A one-dimensional mixture of three Bose gases and one Fermi gas with contact repulsion

Spinless particles fill an infinite line, with ħ = 1, total density 1 and pair potentials λc δ(x − x′). We bound the ground-state energy per particle, E, at λ = 0.02, 0.2, 1 and 10.

Species | Density | Mass | c with A | c with B | c with C | c with D
A (boson) | 0.3 | 1 | 2 | 1 | 2 | 1
B (boson) | 0.5 | 1 | 1 | 4 | 1 | 3
C (boson) | 0.1 | 5 | 2 | 1 | 5 | 3
D (fermion) | 0.1 | 1.25 | 1 | 3 | 3 | –

Bounds on E and e(γ) are rounded outwards (lower ones down, upper ones up). Gaps come from the printed numbers.

A Lieb–Liniger gas of density n, inverse mass μ and coupling g has the energy density μn³e(γ)/2, with γ = g/(μn). Here e rises from γ at weak coupling to π²/3, and is enclosed from its integral equation, at the unrounded γ. The lowest state of any symmetry is bosonic, so this is a lower bound for any set of species that share μ and g. Split H into such pieces, where the μ's of those that hold a species add to at most its 1/mass, and the g's of those that hold a pair to at most its λc. The pieces' energies add to a lower bound. Like fermions never meet, so their coupling counts as ∞.

λ | Piece | n | μ | g | γ | e(γ) ≥ | Energy
0.02 | ABCD | 1 | 0.12 | 0.02 | 0.167 | 0.1395 | 0.008370
0.02 | AC | 0.4 | 0.05 | 0.0167 | 0.835 | 0.5556 | 0.000889
0.02 | BD | 0.6 | 0.32 | 0.04 | 0.208 | 0.1707 | 0.005899
0.02 | CD | 0.2 | 0.025 | 0.04 | 8.00 | 2.146 | 0.000215
0.02 | A | 0.3 | 0.83 | 0.0033 | 0.0133 | 0.01261 | 0.000141
0.02 | B | 0.5 | 0.56 | 0.02 | 0.0714 | 0.06365 | 0.002228
0.02 | C | 0.1 | 0.005 | 0.0233 | 46.6 | 3.025 | 0.000008
0.02 | D | 0.1 | 0.335 | ∞ | ∞ | 3.289 | 0.000551
So E ≥ 0.01830. Unused coupling: AC 0.0033.
0.2 | ABCD | 1 | 0.2 | 0.19 | 0.950 | 0.6144 | 0.06144
0.2 | ABD | 0.9 | 0.02 | 0.0094 | 0.522 | 0.3795 | 0.00277
0.2 | BD | 0.6 | 0.553 | 0.4 | 1.21 | 0.7358 | 0.04394
0.2 | A | 0.3 | 0.78 | 0.2006 | 0.857 | 0.5672 | 0.00597
0.2 | B | 0.5 | 0.227 | 0.2006 | 1.77 | 0.9665 | 0.01371
0.2 | D | 0.1 | 0.027 | ∞ | ∞ | 3.289 | 0.00004
So E ≥ 0.1278. Unused coupling: AB 0.0006, AC 0.21, AD 0.0006, BC 0.01, BD 0.0006, CC 0.81, CD 0.41.
1 | ABCD | 1 | 0.2 | 0.64 | 3.20 | 1.403 | 0.1403
1 | ABD | 0.9 | 0.17 | 0.356 | 2.33 | 1.158 | 0.0718
1 | BD | 0.6 | 0.43 | 2 | 7.75 | 2.122 | 0.0985
1 | A | 0.3 | 0.63 | 1.004 | 5.31 | 1.818 | 0.0155
1 | B | 0.5 | 0.2 | 1.004 | 10.0 | 2.313 | 0.0289
So E ≥ 0.355. Unused coupling: AB 0.004, AC 1.36, AD 0.004, BC 0.36, BD 0.004, CC 4.36, CD 2.36.
10 | ABCD | 1 | 0.2 | 2.6 | 13.0 | 2.485 | 0.2485
10 | ABD | 0.9 | 0.6 | 6 | 11.1 | 2.383 | 0.5212
10 | AB | 0.8 | 0.2 | 1.4 | 8.75 | 2.213 | 0.1133
So E ≥ 0.883. Unused coupling: AA 10, AC 17.4, AD 1.4, BB 30, BC 7.4, BD 21.4, CC 47.4, CD 27.4.

From above, a group of species shares one Lieb–Liniger wavefunction, with μ averaged over its particles and g over its pairs. Groups that overlap are independent, and add the mean field λc n n′ for each two of their species. Separate domains divide the line; n is then the density inside one, and its energy is weighted by its share.

λ | Group | Domain (share) | n | μ | g | γ | e(γ) ≤ | Energy
0.02 | A | 1 (1) | 0.3 | 1 | 0.04 | 0.133 | 0.1139 | 0.001538
0.02 | B | 1 (1) | 0.5 | 1 | 0.08 | 0.160 | 0.1345 | 0.008406
0.02 | C | 1 (1) | 0.1 | 0.2 | 0.1 | 5.00 | 1.769 | 0.000177
0.02 | D | 1 (1) | 0.1 | 0.8 | ∞ | ∞ | 3.290 | 0.001316
Mean field adds 0.009400, so E ≤ 0.02084.
0.2 | AC | 1 (1) | 0.4 | 0.8 | 7/16 | 1.37 | 0.8070 | 0.02066
0.2 | B | 1 (1) | 0.5 | 1 | 0.8 | 1.60 | 0.9024 | 0.05640
0.2 | D | 1 (1) | 0.1 | 0.8 | ∞ | ∞ | 3.290 | 0.00132
Mean field adds 0.08200, so E ≤ 0.1604.
1 | AC | 1 (0.85) | 8/17 | 0.8 | 35/16 | 5.81 | 1.893 | 0.0671
1 | B | 1 (0.85) | 10/17 | 1 | 4 | 6.80 | 2.020 | 0.1747
1 | D | 2 (0.15) | 2/3 | 0.8 | ∞ | ∞ | 3.290 | 0.0585
Mean field adds 0.2353, so E ≤ 0.536.
10 | AB | 1 (0.83) | 80/83 | 1 | 23.125 | 24.0 | 2.807 | 1.0431
10 | C | 2 (0.07) | 10/7 | 0.2 | 50 | 175 | 3.216 | 0.0656
10 | D | 3 (0.1) | 1 | 0.8 | ∞ | ∞ | 3.290 | 0.1316
So E ≤ 1.241.

Method | λ = 0.02 | λ = 0.2 | λ = 1 | λ = 10
E ≥, pieces of one species (0.04 s per λ) | 0.01143 | 0.0687 | 0.162 | 0.239
E ≥, pieces of up to two species (0.1 s) | 0.01677 | 0.1149 | 0.309 | 0.633
E ≥, pieces of up to three species (0.2 s) | 0.01808 | 0.1257 | 0.350 | 0.868
E ≥, pieces of up to four species (0.2 s) | 0.01830 | 0.1278 | 0.355 | 0.883
E ≤, all independent | 0.02084 | 0.1628 | 0.633 | 4.940
E ≤, one group | 1.48045 | 1.4805 | 1.481 | 1.481
E ≤, all apart | 0.04783 | 0.2559 | 0.674 | 1.274
E ≤, best grouping | 0.02084 | 0.1604 | 0.536 | 1.241
best gap/upper bound | 12% | 20% | 34% | 29%